Sums of squares for a spin-½ chain with XXZ, X and Z terms

Each site n ∈ ℤ has a spin ½, with Pauli matrices Xₙ, Yₙ, Zₙ, and

H = Σₙ [XₙXₙ₊₁Zₙ₊₂ + Xₙ + 0.5 Zₙ].

Bound the ground-state energy per site, e, by writing H as a constant plus squares.

Bounds are rounded outwards (lower ones down, upper ones up). Gaps come from the printed numbers.

Term by term, e ≥ −2.5. Anticommuting terms do better, with a term shared among its translates where that helps: (X₁ + 0.5Z₁)² = 1.25 and ((1/3)X₁X₂Z₃ + (1/3)X₂X₃Z₄ + (1/3)X₃X₄Z₅)² = 1/3, so e ≥ −√1.25 − √(1/3) ≥ −1.696.

A square A†A has a nonnegative mean, and a Pauli string's lies in [−1, 1]. Write ≃ for equality once summed over translates.
A = 2 + 2Z₃ + 5X₁X₂ − iX₁Y₂ − 8iX₂Y₃ − 9X₂Z₃ − X₁X₂Z₃ has A†A = 180 + 18X₁ − 36X₂ + 10Z₂ + 144X₃ − 2Z₃ + 16X₁X₂ − 32X₂X₃ − 36X₂Z₃ − 2Z₂Z₃ + 16X₁X₃ − 90X₁Z₃ + 16X₁X₂Z₃ − 18X₁Z₂Z₃ ≃ 180 + 126X₁ + 8Z₁ − 16X₁X₂ − 36X₁Z₂ − 2Z₁Z₂ + 16X₁X₃ − 90X₁Z₃ + 16X₁X₂Z₃ − 18X₁Z₂Z₃.
B = 10 + 5X₃ + 3Z₃ + iX₁Y₂ − iX₂Y₃ − X₂Z₃ + 2X₁X₂Z₃ + 2X₂X₃Z₄ + 2X₃X₄Z₅ has B†B = 149 − 4X₁ − 6X₂ + 102X₃ + 60Z₃ + 12X₁X₂ − 6X₂X₃ − 10X₂Z₃ − 4Z₂Z₃ + 4Z₃Z₄ + 20X₄Z₅ − 4X₁X₃ + 20X₂Z₄ + 40X₁X₂Z₃ + 2X₁Z₂Z₃ + 40X₂X₃Z₄ + 40X₃X₄Z₅ − 4X₁Z₂X₃Z₄ + 4X₂Z₃X₄Z₅ ≃ 149 + 92X₁ + 60Z₁ + 6X₁X₂ + 10X₁Z₂ − 4X₁X₃ + 20X₁Z₃ + 120X₁X₂Z₃ + 2X₁Z₂Z₃.
C = 3X₃ − iX₁Y₂ + 4iX₂Y₃ + 5X₂Z₃ + X₁X₂Z₃ − X₂X₃Z₄ has C†C = 53 + 10X₁ + 40X₃ − 24X₂Z₃ + 2Z₂Z₃ + 8Z₃Z₄ + 8X₁X₃ − 6X₂Z₄ + 10X₁Z₂Z₃ − 2X₁Z₂X₃Z₄ ≃ 53 + 50X₁ − 24X₁Z₂ + 10Z₁Z₂ + 8X₁X₃ − 6X₁Z₃ + 10X₁Z₂Z₃ − 2X₁Z₂X₃Z₄.
The summand of H is then ≃ 0.00175 A†A + 0.0081 B†B + 0.0007 C†C − 1.559 − 0.0007 X₁ − 0.0206 X₁X₂ − 0.0012 X₁Z₂ − 0.0035 Z₁Z₂ − 0.0012 X₁X₃ − 0.0003 X₁Z₃ + 0.0083 X₁Z₂Z₃ + 0.0014 X₁Z₂X₃Z₄, so e ≥ −1.5962, after subtracting the sizes of the leftover strings.

Matrix-product states of bond dimension χ give e ≤ −1.517 (χ = 2), −1.53017 (χ = 4) and −1.53019 (χ = 8 to 32). From its unrounded means, the best has ⟨A†A⟩ = 6.996, ⟨B†B⟩ = 3.93 and ⟨C†C⟩ = 2.5. With their weights these contribute 0.0122 + 0.0318 + 0.0018 = 0.0458 to its excess of about 0.0660 over −1.5962, and the leftover strings the rest. The best product state found has −1.49423, which puts the correlation energy at about 0.03596. Gaps to −1.53019 below are fractions of that.

A semidefinite program finds the best squares built from all strings, of limited length, in a window of sites, with leftover terms of H bounded by their size:

most factors | most sites spanned | window | strings | e ≥ | gap | time
1 | 1 | 4 | 13 | −2.119 | 16× | 0.01 s
1 | 1 | 12 | 37 | −2.119 | 16× | 0.03 s
2 | 2 | 4 | 40 | −1.563 | 91% | 0.03 s
2 | 2 | 10 | 112 | −1.5386 | 23% | 0.3 s
2 | 3 | 6 | 100 | −1.5318 | 4.5% | 0.2 s
3 | 3 | 4 | 112 | −1.563 | 91% | 0.1 s
3 | 3 | 6 | 208 | −1.5314 | 3.4% | 2 s
2 | 3 | 10 | 184 | −1.53063 | 1.2% | 2 s

So −1.53063 ≤ e ≤ −1.53019. The lower bound comes from the row (2, 3, 10), by a separate certificate that is not printed. The row (2, 3, 6) falls from −1.5318 to −1.5324 when the squares may not use XₙZₙ₊₁ anywhere, −1.5323 without XₙYₙ₊₂, −1.5323 without XₙYₙ₊₁, −1.5321 without XₙZₙ₊₂, −1.5321 without Xₙ, −1.5320 without Yₙ, −1.5320 without Zₙ and −1.5319 without XₙXₙ₊₁. Other strings, which it uses no more than these, were not tested.

uncertified mean | best row's optimum | trial state
XₙXₙ₊₁Zₙ₊₂ | −0.444 | −0.442
Xₙ | −0.827 | −0.828
Zₙ | −0.520 | −0.520
XₙXₙ₊₁ | 0.663 | 0.665
XₙZₙ₊₁ | 0.471 | 0.471
ZₙZₙ₊₁ | 0.235 | 0.234
XₙXₙ₊₂ | 0.659 | 0.661
XₙZₙ₊₂ | 0.488 | 0.487
XₙZₙ₊₁Zₙ₊₂ | −0.214 | −0.215